Anisotropic four-photon Rabi model with a Kerr term: bounds on ⟨σz⟩

A doublet (σz = ±1, σ₊ = σ₋† = |↑⟩⟨↓|) couples to an untruncated oscillator a. In units of a's quantum,
H = a†a + σz + 0.5a†²a² + 0.02(a⁴σ₊ + a†⁴σ₋) + 0.05(a†⁴σ₊ + a⁴σ₋).
Enclose ⟨σz⟩ in the lowest of the states that H connects to |0,↓⟩ (no quanta).

Bounds are rounded outwards (lower ones down, upper ones up), and pivots are rounded down. Widths come from the printed numbers.

a⁴σ₊ annihilates |0,↓⟩, and a†⁴σ₊ and a†⁴σ₋ alternately generate |0,↓⟩, |4,↑⟩, |8,↓⟩, |12,↑⟩, |16,↓⟩, …. In this chain d(n) = ⟨n|H|n⟩ and β(n) = ⟨n−1|H|n⟩², counting sites from 0.
|8j,↓⟩: d(2j) = 8j − 1 + 0.5(8j)(8j−1) = 32j² + 4j − 1, β(2j) = 0.0004(8j)(8j−1)(8j−2)(8j−3).
|8j+4,↑⟩: d(2j+1) = (8j+4) + 1 + 0.5(8j+4)(8j+3) = 32j² + 36j + 11, β(2j+1) = 0.0025(8j+4)(8j+3)(8j+2)(8j+1).
Thus d = −1, 11, 35, 79, 135, 211, 299, 407, … and β = 0, 0.06, 0.672, 29.7, 17.472, 290.7, 102.0096, 1228.5, ….

The lowest state is a trial state for H + εσz, whose lowest level therefore obeys E(ε) ≤ E(0) + ε⟨σz⟩. So E(0) is needed from above, and E(±ε) from below. The state ψ = (50, −1) has Σψ² = 2501 and Σdψ² = −2500 + 11 = −2489, and the links subtract 2(50√0.06) ≥ 24.49, so ⟨H⟩ ≤ (−2489 − 24.49)/2501 ≤ −1.0049. Its own value of σz, (−2500 + 1)/2501 ≈ −0.999, is no bound.

For ε = 0.05, d(2j) = 32j² + 4j − 1.05 and d(2j+1) = 32j² + 36j + 11.05. For any weight q > 0, a link can lower the energy by at most qψ(n)² + (β/q)ψ(n−1)², by a completed square. So H ≥ diag R, with R(n) = d(n) − q(n) − β(n+1)/q(n+1) and q(0) = 0. The weights q(2j) = 0.4(8j)(8j−1) and q(2j+1) = 0.4(8j+4)(8j+3) give
R(2j) = 32j² + 4j − 1.05 − 0.4(8j)(8j−1) − 0.00625(8j+2)(8j+1) = 6j² + 7.05j − 1.0625,
R(2j+1) = 32j² + 36j + 11.05 − 0.4(8j+4)(8j+3) − 0.001(8j+6)(8j+5) = 6.336j² + 13.512j + 6.22.
Beyond site 3, R(n) ≥ R(4) = 37.0375 ≥ x = −1.0551, so there the pivots of H − x, eliminated inwards by p(n) = d(n) − x − β(n+1)/p(n+1), are at least q(n). From q(4) = 96, rounding down:
p(3): 80.1051 − 17.472/96 → 79.9231
p(2): 36.0051 − 29.7/79.9231 → 35.6334
p(1): 12.1051 − 0.672/35.6334 → 12.0862
p(0): 0.0051 − 0.06/12.0862 → 0.0001
All are positive, so E(0.05) ≥ −1.0551.

For ε = −0.05, d(2j) = 32j² + 4j − 0.95 and d(2j+1) = 32j² + 36j + 10.95. The same q gives R(2j) = 6j² + 7.05j − 0.9625 and R(2j+1) = 6.336j² + 13.512j + 6.12. Beyond site 3, R(n) ≥ R(4) = 37.1375 ≥ x = −0.9552, and from q(4) = 96:
p(3): 79.9052 − 17.472/96 → 79.7232
p(2): 36.0052 − 29.7/79.7232 → 35.6326
p(1): 11.9052 − 0.672/35.6326 → 11.8863
p(0): 0.0052 − 0.06/11.8863 → 0.0001
So E(−0.05) ≥ −0.9552.

Hence ⟨σz⟩ ≥ (−1.0551 + 1.0049)/0.05 = −1.004 (which is trivial) and ⟨σz⟩ ≤ (−1.0049 + 0.9552)/0.05 = −0.994. With more digits in the energies:
last site kept | ε | lower | upper | width/range of σz
1 | ±0.1 | −0.99931 | −0.99902 | 1.5e-4
1 | ±0.01 | −1.0005 | −0.9979 | 0.0013
1 | ±0.001 | −1.012 | −0.986 | 0.013
3 | ±0.1 | −0.999179 | −0.999150 | 1.5e-5
3 | ±0.01 | −0.9991665 | −0.9991636 | 1.5e-6
3 | ±0.001 | −0.99916550 | −0.99916470 | 4.0e-7
5 | ±0.1 | −0.999179 | −0.999150 | 1.5e-5
5 | ±0.01 | −0.9991665 | −0.9991636 | 1.5e-6
5 | ±0.001 | −0.99916540 | −0.99916480 | 3.0e-7

The curvature −E″(0) ≈ 2.8e-4 adds about 2.8e-4|ε| to the width at small ε, while errors in the energies are divided by |ε|. From the row with last site 5 and ε = ±0.001, −0.99916540 ≤ ⟨σz⟩ ≤ −0.99916480.